Error bounds on the Ge–H spin correlation in triplet germylene

Germylene, GeH₂, lies in the yz plane, with z pointing from Ge along the bisector of its two equal bonds. It has Ge–H = 1.55 Å and ∠HGeH = 119°. Ĥ is the Coulomb Hamiltonian of 6 electrons (28 more are frozen) in 6 orbitals: 8a₁² 4b₂² 9a₁¹ 4b₁¹ of Hartree–Fock (ROHF) in cc-pVDZ, and the 2 virtual combinations closest to the STO-3G space. Its rounded integrals define a finite-basis problem, not the continuum one. Energies are in mEh, with totals counted from E(ROHF) = −2076.427 Eh. The spin-averaged Fock levels are 8a₁ −670 (61% on Ge), 4b₂ −482 (60% on H), 9a₁ −181 (87% on Ge), 4b₁ −102 (100% on Ge), 10a₁ 361 (53% on Ge) and 5b₂ 461 (60% on Ge). Percentages are uncertified weights of orbitals on sets of like atoms and, below, of vectors in excitations i → a of the ROHF determinant (only the largest are listed).

ψ is the lowest of 51 ³B₁ states (in C₂v), and A is the Ge–H spin correlation, the scalar product of the valence spins on the two atoms, averaged over the 2 such bonds. Operators are projected on these states. Atomic orbitals are the valence STO-3G functions, projected on the active orbitals and Löwdin-orthogonalized. Enclose ⟨A⟩ in ψ from the means E, a and standard deviations σ, Δ of Ĥ, A in trial states φ: Ritz vectors in the Hartree–Fock determinant's Krylov spaces. A sharp floor under the second level may be used. Bounds are rounded outwards. Widths are taken from the printed bounds; other table entries, intermediate steps and diagnostics use unrounded values.

As an exception, ratios quoted in the text come from the printed numbers. Bounds on sin θ and the margin after ± are rounded up, and the worst-case cos θ down.

On the ³B₁ states, verified factorizations give A₋ = −1.5 ≤ A ≤ A₊ = 0.13. The determinant's Δ² = 0.459² is 23% 4b₂ → 5b₂, 16% 8a₁ 4b₂ → 10a₁ 5b₂ and 15% 4b₂² → 5b₂², and its σ² = 177² is 19% 8a₁ 4b₂ → 10a₁ 5b₂, 17% 4b₂² → 10a₁² and 15% 4b₂² → 5b₂². The second ³B₁ level (58% 8a₁ → 9a₁), rounded down, is β = 288. A verified Cholesky factorization of Ĥ − β plus a rank-one term proves that only ψ lies below it (this step needs the whole matrix, and is not timed below).

Write ψ = φ cos θ + χ sin θ, with χ ⊥ φ. Any admixture of levels above β adds to the spread of φ's energy, so (Temple, Eckart) tan θ ≤ σ/(β − E), which for Krylov 2 is 50.42/(288 + 27.2): at worst, sin θ = 0.1580 and cos θ = 0.9874. If B ⪰ 0 has mean b in φ, Cauchy–Schwarz gives ⟨B⟩ ≥ ⟨ψ|B|φ⟩²/b ≥ (b cos θ − Δ sin θ)²/b for a positive bracket (Weinhold). Here a = −0.380 and Δ = 0.5045. For B = A + 1.5 the bracket is 1.120×0.9874 − 0.5045×0.1580 = 1.026, so ⟨A⟩ ≥ −1.5 + 1.026²/1.120 ≈ −0.6. For B = 0.13 − A the bracket is 0.510×0.9874 − 0.5045×0.1580 = 0.424, so ⟨A⟩ ≤ 0.13 − 0.424²/0.510 ≈ −0.22. Without Δ, the bound a ± (A₊ − A₋) sin θ = −0.380 ± 0.258 is 1.5 times as wide.

The same steps for each trial state, with the milliseconds taken to find it, give:
φ | dimension | ms | E | σ | a | Δ | sin θ ≤ | lower | upper
ROHF | 1 | <0.1 | 0.0 | 177 | −0.304 | 0.459 | 0.525 | −1.00 | 0.10
Krylov 2 | 2 | 0.1 | −27.2 | 50.4 | −0.380 | 0.504 | 0.158 | −0.56 | −0.22
Krylov 4 | 4 | 0.2 | −29.3 | 9.65 | −0.390 | 0.513 | 0.0304 | −0.422 | −0.358
Krylov 6 | 6 | 0.2 | −29.4 | 2.15 | −0.390 | 0.513 | 0.00677 | −0.397 | −0.383
Krylov 8 | 8 | 0.3 | −29.4 | 0.480 | −0.3895 | 0.513 | 0.00152 | −0.3911 | −0.3879
Krylov 12 | 12 | 0.4 | −29.4 | 0.0283 | −0.38906 | 0.512 | 8.92×10⁻⁵ | −0.38916 | −0.38897

The ROHF value, −0.304193, is first excluded by Krylov 4, and Krylov 12 proves that correlation in this space lowers ⟨A⟩ by 0.08477 to 0.08497. ⟨A⟩ is negative, as Krylov 2 is the first to prove. The width at Krylov 12 is 0.22% of 0.0849, the distance from ROHF's −0.3042 to the uncertified true −0.3891.

Diagonalization (uncertified) gives E₀ = −29.38 and ⟨A⟩ = −0.389052, and locates the slack. For some of the trial states, the table compares the bound on sin θ that an exact E₀ would allow with the true value, and then shows what the error χ is made of and how much it changes ⟨A⟩:
φ | E − E₀ | Eckart's √((E − E₀)/(β − E₀)) | true sin θ | χ | unsigned cosine of χ and (A − a)φ | linear term, sin 2θ ⟨χ, Aφ⟩ | ⟨A⟩ − a
Krylov 2 | 2.1 | 0.083 | 0.050 | 45% doubles | 0.19 | −0.0097 | −0.0092
Krylov 4 | 0.094 | 0.018 | 0.012 | 74% singles | 0.051 | 0.00064 | 0.00067
Krylov 6 | 0.0053 | 0.0042 | 0.0032 | 89% singles | 0.28 | 0.00091 | 0.00092
Krylov 8 | 0.00031 | 0.00099 | 0.00079 | 82% singles | 0.58 | 0.00047 | 0.00047

At Krylov 4, the bound on sin θ is 2.5 times the truth: it allows for an error only 317 above E₀, while the root-mean-square excitation is 786. For Krylov 4, (A − a)φ is 50% doubles and χ mainly singles, and taking the two as parallel overstates the linear term 20-fold.

With Krylov 12's sin θ ≤ 8.92×10⁻⁵, other observables are bounded too:
observable | range | ROHF | a | Δ | lower | upper
kinetic energy, ½Σp² over the 6 active electrons (in Eh) | [6.21, 13.73] | 7.6509 | 7.72402 | 1.24 | 7.72379 | 7.72424
valence population of Ge, the number of electrons in its atomic orbitals | [2, 6] | 3.8834 | 3.89365 | 0.868 | 3.89349 | 3.89381

Varying Ge–H, with new orbitals, Krylov 12 gives:
Ge–H | β − E | σ | sin θ ≤ | range | a | Δ | lower | upper
1.30 Å | 411 | 0.0186 | 4.52×10⁻⁵ | [−1.5, 0.13] | −0.417638 | 0.521 | −0.417686 | −0.417591
1.55 Å | 317 | 0.0283 | 8.92×10⁻⁵ | [−1.5, 0.13] | −0.38906 | 0.512 | −0.38916 | −0.38897
1.80 Å | 229 | 0.0608 | 0.000266 | [−1.5, 0.13] | −0.34138 | 0.491 | −0.34164 | −0.34111
2.10 Å | 160 | 0.104 | 0.000649 | [−1.5, 0.13] | −0.2613 | 0.433 | −0.2620 | −0.2607
2.50 Å | 105 | 0.338 | 0.00322 | [−1.5, 0.13] | −0.1979 | 0.334 | −0.2001 | −0.1957

So ⟨A⟩ rises at each step from 1.30 Å to 2.50 Å.